Two protons and five neutrons in the 0d5/2 shell with a Gaussian force: bounds on the lowest I = 7/2, T = 3/2 level

Two protons and five neutrons occupy one j = 5/2 orbit, a finite basis of 12 states, as in the simplest model of ²³Ne on a ¹⁶O core. In MeV,
H = −2 n₀ − 1.8 n₁ − 1.55 n₂ − 1.36 n₃ − 1.3 n₄ − 1.68 n₅,
where n_J counts the pairs of angular momentum J = 0, …, 5 (isospin 1 for even J, 0 for odd). The pair energies come, scaled and rounded, from an attraction ∝ exp(−r²/μ²) that is the same in all partial waves, with μ = 1.5 in units of the oscillator length. Bound E, the lowest of the two levels with total spin I = 7/2 and isospin T = 3/2.

Bounds are rounded outwards (lower ones down, upper ones up), and the certificate's collected terms down. Gaps and percentages come from the printed numbers.

⟨H⟩ depends only on the mean n_J ≥ 0, so minimizing it under any conditions that every state obeys bounds E from below. There are 7·6/2 = 21 pairs, so E ≥ 21·(−2) = −42. Written as a sum over pairs, T² fixes Y = n₀ + n₂ + n₄ at T(T + 1)/2 + 3·7·5/8 = 15. Likewise I² fixes X = 2 n₁ + 6 n₂ + 12 n₃ + 20 n₄ + 30 n₅ at I(I + 1) + 7·5·j(j + 1) = 63/4 + 1225/4 = 322. These sum rules give −35.11, at n₀ = 79/10, n₄ = 71/10 and n₅ = 6.

The square of the rank-k multipole operator (k = 2, …, 5) can't be negative. Recoupled into pairs, it is G_k = 7 + 2 Σ R_k(J) n_J ≥ 0, with R_k(J) = −6(−1)^J{5/2 5/2 J; 5/2 5/2 k} (a 6j symbol). The isovector one (k ≥ 1) is G′_k = 21 + 2 (Σ_(J even) − 3 Σ_(J odd)) R_k(J) n_J ≥ 0. The five holes form pairs too. In a channel of w = 2J + 1 (singlet) or 3(2J + 1) (triplet) states, reordering the operators counts h_J = n_J + w(1 − 2·7/12) ≥ 0 of them, so n₀ ≥ 1/2, n₁ ≥ 1/2, n₂ ≥ 5/2, n₃ ≥ 7/6, n₄ ≥ 9/2 and n₅ ≥ 11/6. The SO(5) quasi-spin Casimir gives n₀ = [(7 − v)(11 − v)/4 + t(t + 1) − 15/4]/6 at seniority v and reduced isospin t. State counting allows (v, t) = (3, 1/2), so n₀ = 5/6.

Of these 17 inequalities the minimum violates eight. Each step imposes the violated one that raises the bound most. Only the closest runners-up are named, and bounds come from the unrounded minima.
1. Imposing n₀ ≤ 5/6 gives E ≥ −32.69, at n₀ = 5/6, n₂ = 212/21, n₄ = 57/14 and n₅ = 6. In its place, G₅ (which was −9.1) would give −33.23, G₃ (which was −14) would give −33.79 and G′₁ (which was −18) would give −33.87.
2. G₄ = 7 + (42 n₀ − 6 n₁ − 21 n₂ + 19 n₃ − 7 n₄ + n₅)/21 is −2.5 there. Imposing G₄ ≥ 0 gives E ≥ −31.76, at n₀ = 5/6, n₂ ≈ 8.22, n₃ = 35/24, n₄ = 333/56 and n₅ = 109/24. In its place, n₃ ≥ 7/6 would give −31.94, G′₁ (which was −18) would give −32.14 and G₅ (which was −2.0) would give −32.41.
3. G′₁ = 21 − (70 n₀ − 186 n₁ + 46 n₂ − 66 n₃ − 10 n₄ + 150 n₅)/35 is −6.49 there. Imposing G′₁ ≥ 0 gives E ≥ −31.75, at n₀ = 5/6, n₁ ≈ 0.811, n₂ ≈ 7.21, n₃ ≈ 0.985, n₄ ≈ 6.96 and n₅ ≈ 4.20. In its place, n₁ ≥ 1/2 would give −31.75.
4. Imposing n₃ ≥ 7/6 gives E ≥ −31.68, at n₀ = 5/6, n₁ ≈ 0.694, n₂ ≈ 7.21, n₃ = 7/6, n₄ ≈ 6.96 and n₅ ≈ 4.14.
Now all 17 hold, and G₄ is no longer tight. For a certificate, subtract the conditions with rounded multipliers, collect terms, and give all 21 pairs the lowest coefficient:
H ≥ H − 0.3429 (5/6 − n₀) − 0.02969 G′₁ − 0.3971 h₃ − 0.3889 (Y − 15) − 0.01446 (X − 322)
≥ 10.0436 − 1.9867 n₀ − 1.9868 n₁ − 1.9867 n₂ − 1.9867 n₃ − 1.9866 n₄ − 1.9866 n₅
≥ 10.0436 − 21·1.9868 ≥ −31.68.
Leaving out one group at a time, the linear program falls to −32.17 without seniority, to −31.75 without the G′_k and to −31.75 without the hole pairs, and can spare the even-rank G_k or the odd-rank G_k.

Trial states in this sector bound E from above. The best I = 7/2, T = 3/2 vector in 6 determinants (10 ms), with n_J ≈ 0.83, 0.99, 5.75, 1.84, 8.42, 3.17, gives E ≤ −31.12. (A state of greatest G₂ does as well, to two decimals.) The best vector's excess of 0.56 MeV over −31.68 comes from the certificate's terms (multiplier times value in the unrounded state), led by 0.02969·9.33 for G′₁ (49%) and 0.3971·0.676 for h₃ (48%). The other 3% is rounding and smaller terms.

For O of the form a†a†a† (T1) or a†a†a (T2), the three-body terms of O†O + OO† ≥ 0 cancel, which leaves 25 matrix conditions on the n_J, of size ≤ 6. Step 4 violates eight, above all T2 at rank 7/2 and isospin 1/2. That one implies 5 n₀ + 169 n₁ − 55 n₂ + 188 n₃ + 22 n₄ − 66 n₅ ≥ 0, where step 4 has −176, and this cut alone gives −31.51. With all 25, a minimum (uncertified) has n_J ≈ 0.83, 1.01, 6.31, 1.37, 7.85, 3.62.
conditions | E ≥ | gap | time
sum rules | −35.11 | 570% | <1 ms
linear program | −31.68 | 80% | 1 ms
+ T1 | −31.52 | 57% | 20 ms
+ T2 | −31.43 | 44% | 40 ms
Gaps to the upper bound are shares of the 0.7 MeV spread of the pair energies. So −31.43 ≤ E ≤ −31.12 MeV, with the lower bound from the T2 row, whose own certificate isn't printed.

Nearby spins have these numbers of levels, two lower bounds and upper bound.
I | levels | linear program | + T1, T2 | E ≤
1/2 | 1 | −31.75 | −31.49 | −31.31
3/2 | 2 | −32.03 | −31.85 | −31.20
5/2 | 2 | −32.16 | −32.01 | −31.74
7/2 | 2 | −31.68 | −31.43 | −31.12
9/2 | 2 | −31.72 | −31.58 | −31.33
11/2 | 1 | −31.39 | −31.20 | −30.94
13/2 | 1 | −31.16 | −30.96 | −30.71
The lowest T = 3/2 level lies at or below −31.74. Run on all 7 possible spins, the linear program leaves I = 1/2, 3/2 or 5/2 for it, the least bound among the rest being −31.72 at I = 9/2. Adding T1 and T2 leaves I = 3/2 or 5/2, the least bound among the rest being −31.58 at I = 9/2.